Temple and Lehmann bounds for a Coulomb potential with an exponential well in the p wave

In the continuum in three dimensions, H = −½∇² + V(r) in atomic units, with V(r) = −1/r − 8e^(−r). Bound the lowest level E with ℓ = 1, using N-term polynomials in r times r² e^(−2r) or in r² times r² e^(−0.7r²) as reduced radial functions. Errors are relative to the binding energy.

Bounds are rounded outwards (lower ones down, upper ones up), and Temple's parameter ρ is rounded down. Errors and the gap come from the printed numbers.

Temple's bound, E ≥ ⟨H⟩ − σ²/(ρ − ⟨H⟩) with σ² = ⟨H²⟩ − ⟨H⟩², follows from (H − E)(H − ρ) ≥ 0. It needs a ρ above ⟨H⟩ and no higher than the rest of this sector's spectrum. Interval arithmetic shows V + 1/r² ≥ −0.2647 + 0.1756755/sinh²(0.65r) − 4.773912 sech²(0.65r). That Pöschl–Teller potential, a constant plus ½[α²s(s − 1)/sinh²(αr) − α²b(b + 1) sech²(αr)] with α = 0.65, s = 1.54 and b = 4.28, adds ½[−α²(b − s − 2n)²] to that constant for n nodes. It therefore has its second level at −0.2647 + ½[−(0.65·0.74)²] ≈ −0.380, so take ρ = −0.39. For reference, node counting gives −1.66157965 < E < −1.66157964. The tables give the N-term Ritz upper bound, that state's variance and Temple bound, and Lehmann's lower bound. Brackets give errors from the middle of the node count's interval.

For u = r² e^(−2r), Hu/u = 3/r − 2 − 8e^(−r). ⟨1/r⟩ = 1 and ⟨e^(−r)⟩ = 0.32768, so ⟨H⟩ ≈ −1.62144. The square is 9/r² − 12/r + 4 − 48e^(−r)/r + 32e^(−r) + 64e^(−2r), so ⟨H²⟩ ≈ 12.000000 − 12.000000 + 4.000000 − 19.660800 + 10.485760 + 8.427984 ≈ 3.252944 and σ² ≈ 0.62388. Temple subtracts 0.62388/1.2314 ≈ 0.5066.
With u normalized and ru added, the matrices of 1, H and H² are S ≈ [[1, 1.25], [1.25, 1.875]], H ≈ [[−1.62144, −2.12144], [−2.12144, −2.64573]] and G ≈ [[3.25294, 3.09116], [3.09116, 4.71092]]. From the unrounded entries, Ritz's equation is λ² + 1.22345λ − 0.673979 ≈ 0. Lehmann's bound, the best Temple bound in the span, is the root below ρ of det(G − ρH − λ(H − ρS)), here λ² − 6.88610λ − 14.4672 ≈ 0.
N | Ritz | its σ² | its Temple bound | Lehmann
1 | −1.621 (2.4%) | 0.624 | −2.13 (28%) | −2.13 (28%)
2 | −1.635 (1.6%) | 0.313 | −1.89 (14%) | −1.688 (1.6%)
3 | −1.6574 (0.25%) | 0.0416 | −1.691 (1.8%) | −1.6679 (0.38%)
4 | −1.66137 (0.013%) | 0.001414 | −1.66249 (0.055%) | −1.66245 (0.052%)
6 | −1.661541 (0.0023%) | 0.00183 | −1.6630 (0.085%) | −1.66196 (0.023%)
8 | −1.6615771 (0.00015%) | 0.0000872 | −1.661646 (0.0040%) | −1.661592 (0.00074%)
At N = 8 (50 ms), the Ritz state's innermost 1% of probability carries 76% of σ², and its outermost 1% carries 4%. The node count's ρ = −0.33 would take Lehmann's bound to −1.661591 (0.00068%).

For u = r² e^(−0.7r²), Hu/u = −1/r + 3.5 − 0.98r² − 8e^(−r). ⟨1/r⟩ = 4√35/(15√π) ≈ 0.89007749, ⟨r²⟩ = 25/14 ≈ 1.7857143 and ⟨e^(−r)⟩ ≈ 0.30387691, so ⟨H⟩ ≈ −1.571093. The square is 1/r² − 7/r + 12.25 + 1.96r − 6.86r² + 0.9604r⁴ + 16e^(−r)/r − 56e^(−r) + 15.68r²e^(−r) + 64e^(−2r), so ⟨H²⟩ ≈ 0.933333 − 6.230542 + 12.250000 + 2.492217 − 12.250000 + 4.287500 + 5.009325 − 17.017107 + 6.611645 + 6.833416 ≈ 2.919787 and σ² ≈ 0.45145. Temple subtracts 0.45145/1.1811 ≈ 0.3822.
Adding r²u gives S ≈ [[1, 1.78571], [1.78571, 4.46429]], H ≈ [[−1.57109, −2.76983], [−2.76983, −4.3804]] and G ≈ [[2.91979, 5.10057], [5.10057, 10.5378]]. From the unrounded entries, Ritz's equation is λ² + 1.17755λ − 0.619298 ≈ 0. Lehmann's is λ² + 0.130373λ − 3.56008 ≈ 0.
N | Ritz | its σ² | its Temple bound | Lehmann
1 | −1.571 (5.5%) | 0.451 | −1.96 (18%) | −1.96 (18%)
2 | −1.571 (5.5%) | 0.453 | −1.96 (18%) | −1.96 (18%)
3 | −1.644 (1.1%) | 0.188 | −1.80 (8.3%) | −1.77 (6.5%)
4 | −1.646 (0.94%) | 0.170 | −1.79 (7.7%) | −1.77 (6.5%)
6 | −1.6571 (0.27%) | 0.0846 | −1.724 (3.8%) | −1.715 (3.2%)
8 | −1.6597 (0.11%) | 0.0504 | −1.700 (2.3%) | −1.695 (2.0%)
At N = 8 (1.2 s), the Ritz state's innermost 1% of probability carries 63% of σ², and its outermost 1% carries 4%.

With ρ = −0.39, the tables give at best −1.661592 ≤ E ≤ −1.6615771, a gap of 0.00090%.